The one-dimensional soft-Coulomb model of [Be–H–H]²⁺

Four electrons on a continuous line repel by w(r) = 1/√(r² + 0.5625), in atomic units. Fixed nuclei of charges 4, 1 and 1 at x = −2.25, 0.75 and 2.25 attract each with v(x) = −4/√((x + 2.25)² + 0.5625) − 1/√((x − 0.75)² + 0.5625) − 1/√((x − 2.25)² + 0.5625). E is the lowest singlet, and E′ the lowest triplet. Nuclear repulsion is not included.

Bounds, including those on v, orbital energies and Onsager's cost, are rounded outwards (lower ones down, upper ones up). Gaps and the percentage recovered come from the printed numbers.

Cutting the line at ±11 with Neumann conditions can only lower E, and v ≥ −0.616 outside. With one, two, three or four electrons out there, their repulsion dropped and the rest bounded as below, the energy is at least −10.583 − 0.616 = −11.199, −8.391 − 2 × 0.616 = −9.623, −4.713 − 3 × 0.616 = −6.561 or −4 × 0.616 = −2.464. So a lower bound for |x| < 11 holds on the whole line, up to −11.199.

At the nuclei, v(−2.25) = −16/3 − 1/√9.5625 − 1/√20.8125 = −5.876, v(0.75) = −4/√9.5625 − 4/3 − 1/√2.8125 = −3.223 and v(2.25) = −4/√20.8125 − 1/√2.8125 − 4/3 = −2.806. Inside the cuts, orbitals 1 to 6 have energies of at least −4.713, −3.121, −2.724, −2.183, −1.736, −1.315. Dropping w gives E ≥ −2 × 4.713 − 2 × 3.121 = −15.668.

Onsager: w is positive definite, so the four electrons with countercharges 2.1, 0.9 and 0.4 at −2.25, 0.75 and 2.25 have energy ≥ 0, self-terms included. In place of their repulsion, v becomes −1.9/√((x + 2.25)² + 0.5625) − 0.1/√((x − 0.75)² + 0.5625) − 0.6/√((x − 2.25)² + 0.5625), at a cost of ½(4 + 2.1² + 0.9² + 0.4²)w(0) + 0.36w(1.5) + 1.89w(3) + 0.84w(4.5) ≤ 7.264. The new levels inside the cuts give E ≥ −2 × 1.964 − 2 × 1.096 − 7.264 = −13.384, recovering 63% of w's effect (about 3.63).

A preliminary trial state gives E ≤ −12.03. Bazley's inequality w ≥ P[P(w + c)⁻¹P]⁻¹P − c holds for any projection P and shift c > 0. If P keeps the orbital products with energy under the cutoff −12.03 + 6c, all others stay at or above −12.03, and a finite matrix gives the bound. Projected singly, the pairs in the orbitals (1,1,2,2), even or odd under exchange, would trade means for harmonic means:
pair | number | ⟨w⟩ | 1/⟨1/(w + 0.1)⟩ − 0.1
(1,1) even | 1 | 1.053 | 0.988
(1,2) odd | 3 | 0.710 − 0.092 ≈ 0.618 | 0.542
(1,2) even | 1 | 0.710 + 0.092 ≈ 0.802 | 0.656
(2,2) even | 1 | 0.713 | 0.560
First order is about −15.668 + 1.053 + 3 × 0.618 + 0.802 + 0.713 ≈ −11.246. The cutoff −11.43 keeps 78 singlets and gives −12.069. The best trial state's main configurations in the first eight orbitals have these uncertified weights.
orbitals | energy | in that matrix's lowest state | in the best trial state
(1,1,2,3) | −2 × 4.713 − 3.121 − 2.724 = −15.271 | 0.5056 | 0.5042
(1,1,2,2) | −2 × 4.713 − 2 × 3.121 = −15.668 | 0.2619 | 0.2582
(1,1,2,4) | −2 × 4.713 − 3.121 − 2.183 = −14.730 | 0.1226 | 0.1200
(1,1,3,3) | −2 × 4.713 − 2 × 2.724 = −14.874 | 0.0551 | 0.0584
(1,1,3,4) | −2 × 4.713 − 2.724 − 2.183 = −14.333 | 0.0175 | 0.0178
(1,1,2,5) | −2 × 4.713 − 3.121 − 1.736 = −14.283 | 0.0083 | 0.0079
(1,1,3,6) | −2 × 4.713 − 2.724 − 1.315 = −13.465 | 0.0055 | 0.0061
all others | – | 0.0235 | 0.0274

Rayleigh–Ritz with walls at ±11 gives upper bounds, and gaps are relative to w's effect, 3.63.
c | cutoff | Neumann states | lower | upper | gap | time
0.1 | −11.43 | 78 | −12.069 | −12.029 | 1.1% | 60 ms
0.3 | −10.23 | 195 | −12.051 | −12.032 | 0.52% | 0.11 s
0.7 | −7.83 | 860 | −12.0391 | −12.0339 | 0.14% | 0.46 s
So −12.0391 ≤ E ≤ −12.0339. The trial state has ⟨Σw⟩ ≈ 3.15 and largest natural occupations 1.995, 1.895, 0.095, 0.011, with 2.28, 1.08 and 0.64 electrons nearest to x = −2.25, 0.75 and 2.25.

The same method encloses the other state.
state | bound without w (inside the cuts) | main orbitals and weight | lower | upper | minus E
lowest triplet | −15.271 | (1,1,2,3), 71% | −11.8654 | −11.8594 | [0.1685, 0.1797]

Moving the three nuclei gives:
spacings | nuclear repulsion | that plus E | E′ − E (≥ 0 by Lieb–Mattis)
2, 0.5 | w(0.5) + 4w(2) + 4w(2.5) = 4.5146 | [−9.0521, −9.0463] | [0.5369, 0.5557]
2.5, 1 | w(1) + 4w(2.5) + 4w(3.5) = 3.4500 | [−9.2553, −9.2499] | [0.3169, 0.3343]
3, 1.5 | w(1.5) + 4w(3) + 4w(4.5) = 2.766603 | [−9.2725, −9.2672] | [0.1685, 0.1797]
3.5, 2 | w(2) + 4w(3.5) + 4w(5.5) = 2.3063 | [−9.2293, −9.2197] | [0.0669, 0.0975]
4.5, 3 | w(3) + 4w(4.5) + 4w(7.5) = 1.7309 | [−9.130, −9.108] | [0, 0.040]
So along this path the total has a local minimum between (2.5, 1) and (3.5, 2).